¹⁹F in the d5/2–s1/2 shell model with pairing and quadrupole forces, spin 1/2

¹⁹F is modelled as one proton and two neutrons outside an inert ¹⁶O core, in the finite basis of the orbits 0d5/2 and 1s1/2 at ε = 0 and 0.9 MeV. They interact only through isovector pairing of time-reversed states, with G = 0.8 MeV (so that a J = 0 pair in one orbit gains (j + ½)G), and the force −0.4 MeV·(r₁r₂/b²)² P₂(cos θ₁₂) between distinct nucleons, for oscillator orbitals of length b. Bound E, the lowest of the 5 levels with spin I = 1/2.

After allowing for any numerical error, bounds are rounded outwards (lower ones down, upper ones up). Gaps come from the printed numbers.

Diagonal elements of the interaction V, in MeV:
d5/2–d5/2, J = 0…5: −3.52, −0.74, −0.11, 0.46, 0.56, −0.40
d5/2–s1/2, J = 2, 3: 0.16, −0.80 (T = 0) and −0.16, 0.80 (T = 1)
s1/2–s1/2, J = 0, 1: −0.80, 0
Between J = 0 pairs in d5/2, s1/2, V ≈ [−3.52, −2.77; −2.77, −0.80].

Average over all determinants of protons (d5/2)¹, neutrons (d5/2)². Pair counts times means of the unrounded V, isospin 0 then 1, are (7/6)·(−0.160) + (11/6)·0.064 for d5/2–d5/2. With Σε = 0, this centroid, taken without regard to spin, is −0.07.

H is the sum over 3 pairs of V + (ε₁ + ε₂)/2, whose lowest eigenvalues, with their (J, T), are at least −5.021 (0, 1), −1.188 (3, 0), −1.170 (1, 0) and −0.739 (2, 1). So E ≥ 3·(−5.021) ≥ −15.07.

Minimizing ⟨H⟩ over two-body density matrices that obey necessary conditions gives a lower bound. Coupled to good angular momentum, the matrix has 16 entries, with ⟨I²⟩ = 3/4 and ⟨T²⟩ ≥ 3/4. D, Q and G require ⟨O†O⟩ ≥ 0 for O = aa, a†a† and a†a, and T1 and T2 require ⟨O†O + OO†⟩ ≥ 0 for a†a†a† and a†a†a, in blocks labelled by the rank and isospin of O. Where a row's optimum clearly violates a block not yet imposed, one is named.
conditions | blocks, largest size | E ≥ | gap | violated eigenvalue | time
D | 8, 2 | −11.65 | 105% | G(1, 0): −0.18 | 10 ms
DQ | 16, 2 | −11.65 | 105% | G(1, 0): −0.18 | 20 ms
DG | 20, 3 | −9.13 | 60% | T2(3/2, 1/2): −0.014 | 20 ms
DQG | 28, 3 | −9.13 | 60% | T2(3/2, 1/2): −0.014 | 30 ms
+T1 | 40, 6 | −9.13 | 60% | T2(3/2, 1/2): −0.014 | 40 ms
+T2 | 55, 18 | −8.84 | 55% | – | 90 ms
From above, diagonalization (34 states, 10 ms) gives −5.72. So −8.84 ≤ E ≤ −5.72 MeV, with the lower bound from the +T2 row, whose own certificate isn't printed. Gaps to that upper bound are shares of 5.65 MeV, the trial state's gain below the centroid.

In the trial state, the DQG certificate's squares make up its gap of 3.41 MeV (G 87%, D 13%). Of its 12 G blocks, these matter most. Listed, from unrounded values, are the lowest eigenvalue at the DQ optimum, the MeV lost if the block is dropped, its squares' value in the trial state, and the main transitions in its leading square.
block | eigenvalue | loss | value | transitions
(2, 0) | −0.12 | 0.15 | 0.84 | 55% s1/2→d5/2, 45% d5/2→s1/2
(1, 0) | −0.18 | 0.11 | 0.56 | 77% d5/2→d5/2, 23% s1/2→s1/2
(3, 0) | −0.12 | 0.093 | 1.30 | 39% s1/2→d5/2, 31% d5/2→s1/2, 30% d5/2→d5/2
(5, 0) | −0.07 | 0.084 | 0.25 | 100% d5/2→d5/2

The orbits' occupations (uncertified), and the number of pairs in the fullest J = 0 isotriplet:
optimum | d5/2 | s1/2 | pairs
DQ | 2.29 | 0.71 | 2.29
DQG | 2.37 | 0.63 | 1.60
+T1 | 2.37 | 0.63 | 1.60
+T2 | 2.37 | 0.63 | 1.54
diagonalization | 1.73 | 1.27 | 0.93

The lowest level of each of these spins, with the same H, has these two lower bounds and upper bound:
I | DQG | +T2 | E ≤
1/2 | −9.13 | −8.84 | −5.72
3/2 | −9.04 | −8.55 | −1.70
5/2 | −8.77 | −7.98 | −6.21
7/2 | −8.08 | −6.75 | −1.00
9/2 | −6.08 | −5.08 | −1.64
11/2 | −3.21 | −2.94 | 0.35
13/2 | 0.23 | 0.23 | 0.25
These figures can't order I = 1/2, 3/2 or 7/2 against I = 5/2. Above the I = 5/2 level, I = 9/2 lies at 1.13 to 6.34, I = 13/2 lies at 6.44 to 8.23 and I = 11/2 lies at 3.27 to 8.33 MeV.